The dipole moment μ_z of NF⁻ from energy bounds alone

NF⁻ has a bond of 1.51 Å, with z pointing from N to F. Ĥ is the Coulomb Hamiltonian of 9 electrons (8 more are frozen) in 8 orbitals: 1π⁴ 5σ² 2π³ of Hartree–Fock (ROHF) in aug-cc-pVDZ, and the 3 virtual combinations with the largest summed exchange integrals with them. Its rounded integrals define a finite-basis problem, not the continuum one. Energies are in mEh, with totals counted from E(ROHF) = −153.752 Eh. The spin-averaged Fock levels are 1π −364/−353, 5σ −302 (60% on F), 2π −83/141, 6σ 1140 (72% on N) and 1δ 4221. Percentages are uncertified weights of orbitals on atoms and, below, of vectors in excitations i → a of the ROHF determinant (only the largest are listed).

ψ is the lowest of 588 ²B₂ states (in C₂v), and A is the dipole moment μ_z, Σqz over all charges q, about the centre of nuclear charge (in D). Operators are projected on these states. Enclose ⟨A⟩ in ψ from the concavity of the lowest energy of Ĥ + λA, using a sharp floor under the second level and these trial states, found anew at each λ in fixed orbitals: configuration interaction with at most a given number of unpaired electrons, the seniority. Bounds are rounded outwards. Widths are taken from the printed bounds; other table entries, intermediate steps and diagnostics use unrounded values.

As exceptions, the worked example's bounds on ⟨A⟩, its δ, each λ* and ratios quoted in the text come from the printed numbers. The Ritz bound U is rounded up, and Temple's L down.

Shell by shell, ROHF gives 0.968 (frozen electrons) − 4×2.828 (1π) + 2×0.147 (5σ) + 3×3.843 (2π) ≈ 1.48. A's spectrum lies between A₋ = −26.9 and A₊ = 15.7. With ψ as a trial state, the lowest ²B₂ level of Ĥ + λ(A − 1.5) obeys E₀(λ) ≤ E₀(0) + λ(⟨A⟩ − 1.5). So ⟨A⟩ is enclosed by a Ritz bound U ≥ E₀(0) and Temple's L = E − σ²/(β − E) ≤ E₀(±λ), where E and σ are a trial state's mean energy and spread. β is the second level (at λ = 0, 91% 1π → 2π) rounded down, and is proved by an untimed Cholesky factorization after lifting the lowest state. λ is in mEh per D.

Seniority 3 (350 functions) has U = −29.7. At λ = 100, L = −124.64 − 255.07²/(792 + 124.64) ≈ −195.7, so ⟨A⟩ ≥ 1.5 + (−195.7 + 29.7)/100 ≈ −0.2. At λ = −100, L = −289.74 − 111.05²/(−79 + 289.74) ≈ −348.3, so ⟨A⟩ ≤ 1.5 + (−29.7 + 348.3)/100 ≈ 4.7.
λ | E | σ | β | L | ⟨A⟩
−200 | −1055.2 | 84.7 | −344 | −1065.4 | ≤ 6.7
−100 | −289.7 | 111 | −79 | −348.3 | ≤ 4.7
−50 | −70.6 | 232 | 93 | −400.2 | ≤ 9.0
−20 | −35.8 | 250 | 248 | −255.5 | ≤ 12.8
0 | −29.7 | 252 | 350 | −197.3 | –
20 | −33.1 | 253 | 448 | −166.5 | ≥ −5.4
50 | −53.5 | 254 | 586 | −154.5 | ≥ −1.0
100 | −124.6 | 255 | 792 | −195.7 | ≥ −0.2
200 | −384.8 | 257 | 304 | −480.5 | ≥ −0.8

Summed over excited states, the uncertified curvature −E₀″(0) is χ = 2×0.907²/388 (91% 1π → 2π) + 2×3.37²/1212 (99% 5σ → 6σ) + … ≈ 0.0230. If the uncertainty δ = U − L(0) = 167.6 and χ stayed constant, ±λ would give a width of 2δ/λ + χλ, which is least, 5.6, at λ* = √(335.2/0.0230) ≈ 120. Of the actual 4.9, rounding aside, about 72% comes from curvature, 25% from the errors of L and the rest from the error of U.

For each trial space, trying round λ in a range set by λ*, the excitation gap and A's spread, and with the width in units of 0.0709, the distance from ROHF's 1.4795 to the uncertified true 1.5504:
trial | dimension | ms each | δ | λ* | best λ tried | lower | upper | width
ROHF | 1 | <0.1 | 520 | 210 | 100, −20 | −3 | A₊ | 260
seniority 1 | 70 | 0.6 | 220 | 140 | ±100 | −0.9 | 6.8 | 110
seniority 3 | 350 | 12 | 170 | 120 | ±100 | −0.2 | 4.7 | 69
seniority 5 | 560 | 40 | 0.024 | 1.4 | ±1 | 1.516 | 1.591 | 1.1

From seniority 3 to seniority 5, δ shrinks 7100-fold and the width 65-fold. The ROHF value, 1.4795, is first excluded by seniority 5, and that proves that correlation in this space raises ⟨A⟩ by 0.036 to 0.112 D. ⟨A⟩ is positive, as seniority 5 is the first to prove. Of the uncertified shift, 0.0709, changes of occupation (chiefly 1π −0.008, 5σ −0.017, 2π +0.003, 6σ +0.018 and 1δ +0.004) supply 0.0251. The other 0.0458 is off-diagonal, A_pq times the density matrix, with its largest terms from 1π–2π (2×1.10×0.0325 ≈ 0.072) and 5σ–6σ (2×2.60×(−0.00556) ≈ −0.029).

Varying N–F, with new orbitals, seniority 5 gives:
N–F | ROHF value | β − U | δ | λ | lower | upper
1.30 Å | 2.833 | 462 | 0.042 | ±2 | 2.833 | 2.922
1.51 Å | 1.479 | 388 | 0.024 | ±1 | 1.516 | 1.591
1.80 Å | −0.405 | 358 | 0.019 | ±2 | −0.375 | −0.320
2.00 Å | −1.589 | 363 | 0.0049 | ±1 | −1.581 | −1.560

So ⟨A⟩ falls at each step from 1.30 Å to 2.00 Å, and it has opposite signs at 1.51 Å and 1.80 Å.